The ²D terms of f⁷ with contact repulsion: a test of Hund's first rule by pair counting

Seven spin-½ fermions occupy the 14 states of one l = 3 shell, without spin–orbit coupling. With n_λ the number of pairs of orbital angular momentum λ,
H = 100 n₀ + 27 n₂ + 18 n₄ + 23 n₆,
scaled and rounded from a contact repulsion. Bound E, the lowest of the seven ²D terms, and compare it with the term that Hund's rules pick.

Bounds are rounded outwards (lower ones down, upper ones up). Gaps and percentages come from the printed numbers.

Hund's term ⁸S occurs once and contains the determinant with m = 3, …, −3 up. That has n₁ = 3, n₃ = 7 and n₅ = 11, so E(⁸S) = 0.

Minimizing ⟨H⟩ over mean n_λ ≥ 0, under conditions that every state obeys, bounds E from below. Of the 21 pairs, spin 1/2 makes Y = n₁ + n₃ + n₅ = S(S + 1)/2 + 3·7·5/8 = 27/2 triplets. L = 2 fixes X = 2 n₁ + 6 n₂ + 12 n₃ + 20 n₄ + 30 n₅ + 42 n₆ at 6 + 7·5·12 = 426. So E ≥ 135.0, at n₃ = 43/6, n₄ = 15/2 and n₅ = 19/3. The squares of the charge and spin multipoles of rank k ≤ 6 can't be negative: G_k = 7 + 2 Σ R_k n_λ ≥ 0 and G′_k = 21 + 2 (Σ_(λ odd) − 3 Σ_(λ even)) R_k n_λ ≥ 0, with the 6j symbol R_k = 7(−1)^λ{3 3 λ; 3 3 k}. With v particles unpaired (the seniority), the quasi-spin Casimir gives n₀ = (7 − v)(9 − v)/28. The levels divide into 2 with v = 3, 3 with v = 5 and 2 with v = 7, so n₀ ≤ 6/7.

Each step imposes the violated condition that raises the bound most. Bounds come from the unrounded minima.
1. G′₄ = 21 − (198 n₀ − 11 n₁ − 99 n₂ + 11 n₃ + 97 n₄ + 17 n₅ + 9 n₆)/33 is −6.70 there. Imposing G′₄ ≥ 0 gives E ≥ 141.1, at n₁ = 39/7, n₄ = 69/11, n₅ = 111/14 and n₆ = 27/22. In its place, G₂ (which was −8.2) would give 136.3.
2. G₃ = 7 − (6 n₀ + 3 n₁ − n₂ − 3 n₃ − n₄ + 3 n₅ − n₆)/3 is −4 there. Imposing G₃ ≥ 0 gives E ≥ 142.2, at n₁ = 156/35, n₃ = 2, n₄ = 333/55, n₅ = 493/70 and n₆ ≈ 1.45. In its place, G₆ (which was −0.91) would give 141.3.
Now all 12 hold. The linear program's multipliers give a certificate, in which no term after the first is negative in this sector. Using Σ n_λ = 21,
H = 3129/22 + (1939/22) n₀ + (8/11) n₂ + (3/2) G′₄ + (3/11) G₃ − (239/11) (Y − 27/2) + (1/22) (X − 426) ≥ 3129/22.

The best ²D vector in 106 determinants, with n_λ ≈ 3×10⁻⁶, 2.42, 1.26, 5.60, 3.64, 5.47, 2.60, gives E ≤ 159.4. Its excess of 17.2 over 142.2 comes from the certificate's terms (multiplier times value in the unrounded state), led by (3/2)·9.50 for G′₄ (83%), (3/11)·7.21 for G₃ (11%) and (8/11)·1.26 for n₂ (5%). The other 1% is rounding. The linear program (2 ms) leaves a gap of 11% of 159.4, that vector's distance to ⁸S. For O cubic in the fermion operators, O†O + OO† ≥ 0 has no three-body part. These T1 and T2 conditions (70 ms) raise the bound to 150.5 (gap 5.6%).
So 150.5 ≤ E − E(⁸S) ≤ 159.4, with the lower bound from the run with T1 and T2, whose own certificate isn't printed. The ²D terms obey Hund's first rule, as the sum rules already show.

Lower and upper bounds on the lowest term of each of these types, measured from ⁸S:
term | how many | linear program | + T1, T2 | at most
²S | 2 | 141.9 | 152.9 | 162.3
²P | 5 | 142.0 | 152.0 | 163.4
²D | 7 | 142.2 | 150.5 | 159.4
²F | 10 | 142.5 | 150.8 | 157.6
²G | 10 | 142.8 | 151.5 | 153.9
²H | 9 | 143.3 | 152.4 | 162.0
²I | 9 | 143.8 | 153.5 | 156.0
²K | 7 | 144.7 | 154.9 | 160.1
²L | 5 | 146.5 | 156.4 | 159.1